Casimir bounds for Mn₇Fe₂ as a 9-site fragment of the body-centred cubic lattice

Sites 1, 6 are Fe³⁺ (s = 5/2); sites 2, 3, 4, 5, 7, 8, 9 are Mn³⁺ (s = 2). H = Σ J Sᵢ·Sⱼ over 12 bonds (model values, cm⁻¹):
J = 30 on 1–4, 1–5, 4–6, 6–9
J = 10 on 2–5, 3–5, 4–7, 4–8, 5–7, 5–8, 7–9, 8–9
Bound E₀, the lowest of its 2,812,500 energies, by splitting H into solvable pieces.

Bounds, including those in the coupled state's steps, are rounded outwards (lower ones down, upper ones up). Gaps, the slack and its shares come from the printed numbers.

If H is a sum of pieces, E₀ is at least the sum of their lowest eigenvalues. S(A) sums the spins on the sites A, so S(A)² = Σ s(s+1) + 2Σ Sᵢ·Sⱼ. Two such spins of sizes a and b, coupled to c (written a ⊗ b → c), have S(A)·S(B) = [c(c+1) − a(a+1) − b(b+1)]/2. Images are under the 4 symmetries generated by (7 8) and (2 3).

Minimizing each bond, E₀ ≥ −4×30×2×(5/2 + 1) − 8×10×2×(2 + 1) = −1320. That would need S₅·S(1,2,3,7,8) = −7 − 4×6 = −31, below its minimum −23.

A star is a site with some of its neighbours. A linear program shares the couplings among stars:
  10 S₅·S(1,2,3,7,8) ≥ −10×2×(21/2 + 1) = −230
  10 S₄·S(1,6,7,8) ≥ −10×2×(9 + 1) = −200
  10 S₉·S(6,7,8) ≥ −10×2×(13/2 + 1) = −150
  20 S₁·S(4,5) ≥ −20×(5/2)×(4 + 1) = −250
  20 S₆·S(4,9) ≥ −20×(5/2)×(4 + 1) = −250
Pairs in several pieces get their full J: 20 + 10 = 30 on 1–4, 1–5, 4–6, 6–9. So E₀ ≥ −230 − 200 − 150 − 250 − 250 = −1080. Bicliques such as S(4,5)·S(1,7,8) gain nothing.

Any state's mean energy bounds E₀ from above. A collinear state with 4, 5, 9 down satisfies every bond and gives −4×150 − 8×40 = −920. In a coupled state Sᵢ acts as gᵢS(A) (projection theorem), with g = 1 at first. Joining A to B adds the energy K times the product S(A)·S(B), where K = Σ J gᵢgⱼ over the bonds between them:
  Align S(2,3) to 4: g = 1/2.
  Align S(6,7,8) to 13/2: g = 4/13 for s = 2 and 5/13 for s = 5/2.
  S(6,7,8) with S₉, 13/2 ⊗ 2 → 9/2: product (24.75 − 48.75 − 6)/2 = −15, K = 30×(5/13) + 2×10×(4/13) = 230/13, energy −3450/13; g scales by (48.75 − 15)/24.75 = 15/11 and −4/11.
  S₁ with S(6,7,8,9), 5/2 ⊗ 9/2 → 7: product (56 − 8.75 − 24.75)/2 = 11.25, K = 0, energy 0; g scales by (8.75 + 11.25)/56 = 5/14 and 9/14.
  S(1,6,7,8,9) with S₄, 7 ⊗ 2 → 5: product (30 − 56 − 6)/2 = −16, K = 30×(5/14) + 30×(675/2002) + 2×10×(270/1001) = 3750/143, energy < −419.580; g scales by (56 − 16)/30 = 4/3 and −1/3.
  S(1,4,6,7,8,9) with S(2,3), 5 ⊗ 4 → 9: product (90 − 30 − 20)/2 = 20, K = 0, energy 0; g scales by (30 + 20)/90 = 5/9 and 4/9.
  S(1,2,3,4,6,7,8,9) with S₅, 9 ⊗ 2 → 7: product (56 − 90 − 6)/2 = −20, K = 30×(50/189) + 2×10×(2/9) + 2×10×(200/1001) > 16.37695, energy < −327.539.
So E₀ ≤ −3450/13 − 419.580 − 327.539 < −1012.5, with S = 7.

method | certified E₀ | relative gap to −1035.4
12 bonds | ≥ −1320.0 | 27%
+ 51 stars | ≥ −1080.0 | 4.3%
+ 10 bicliques | ≥ −1080.0 | 4.3%
+ mixtures of S(A)², S(B)², S(A)·S(B) (0.2 s) | ≥ −1080.0 | 4.3%
SDP, ⟨O†O⟩ ≥ 0 for O linear in the spins (23 moments, <0.1 s) | ≥ −1349.5 | 30%
SDP, O quadratic (342 moments, 0.1 s) | ≥ −1036.7 | 0.13%
collinear | ≤ −920.0 | 11%
coupled | ≤ −1012.5 | 2.2%
matrix-product state (80 multiplets kept, S = 7, 0.9 s) | ≤ −1035.4 | 0

Uncertified ⟨Sᵢ·Sⱼ⟩, averaged over images, in the matrix-product state (coupled state in brackets): −5.69 (−5.71) on 1–4, −5.93 (−5.29) on 1–5, −4.09 (−4.44) on 2–5, −5.67 (−5.39) on 4–6, −4.10 (−4.32) on 4–7, −4.16 (−4.00) on 5–7, −6.16 (−5.77) on 6–9, −4.24 (−4.62) on 7–9. The last split's slack, −1035.4 + 1080 = 44.6, divides among its pieces by how far their means in that state (from unrounded correlations) exceed their minima:
piece | mean | minimum | share with images
20 S₁·S(4,5) | −232.4 | −250 | 39%
20 S₆·S(4,9) | −236.7 | −250 | 30%
10 S₅·S(1,2,3,7,8) | −224.3 | −230 | 13%
10 S₄·S(1,6,7,8) | −195.6 | −200 | 10%
10 S₉·S(6,7,8) | −146.5 | −150 | 8%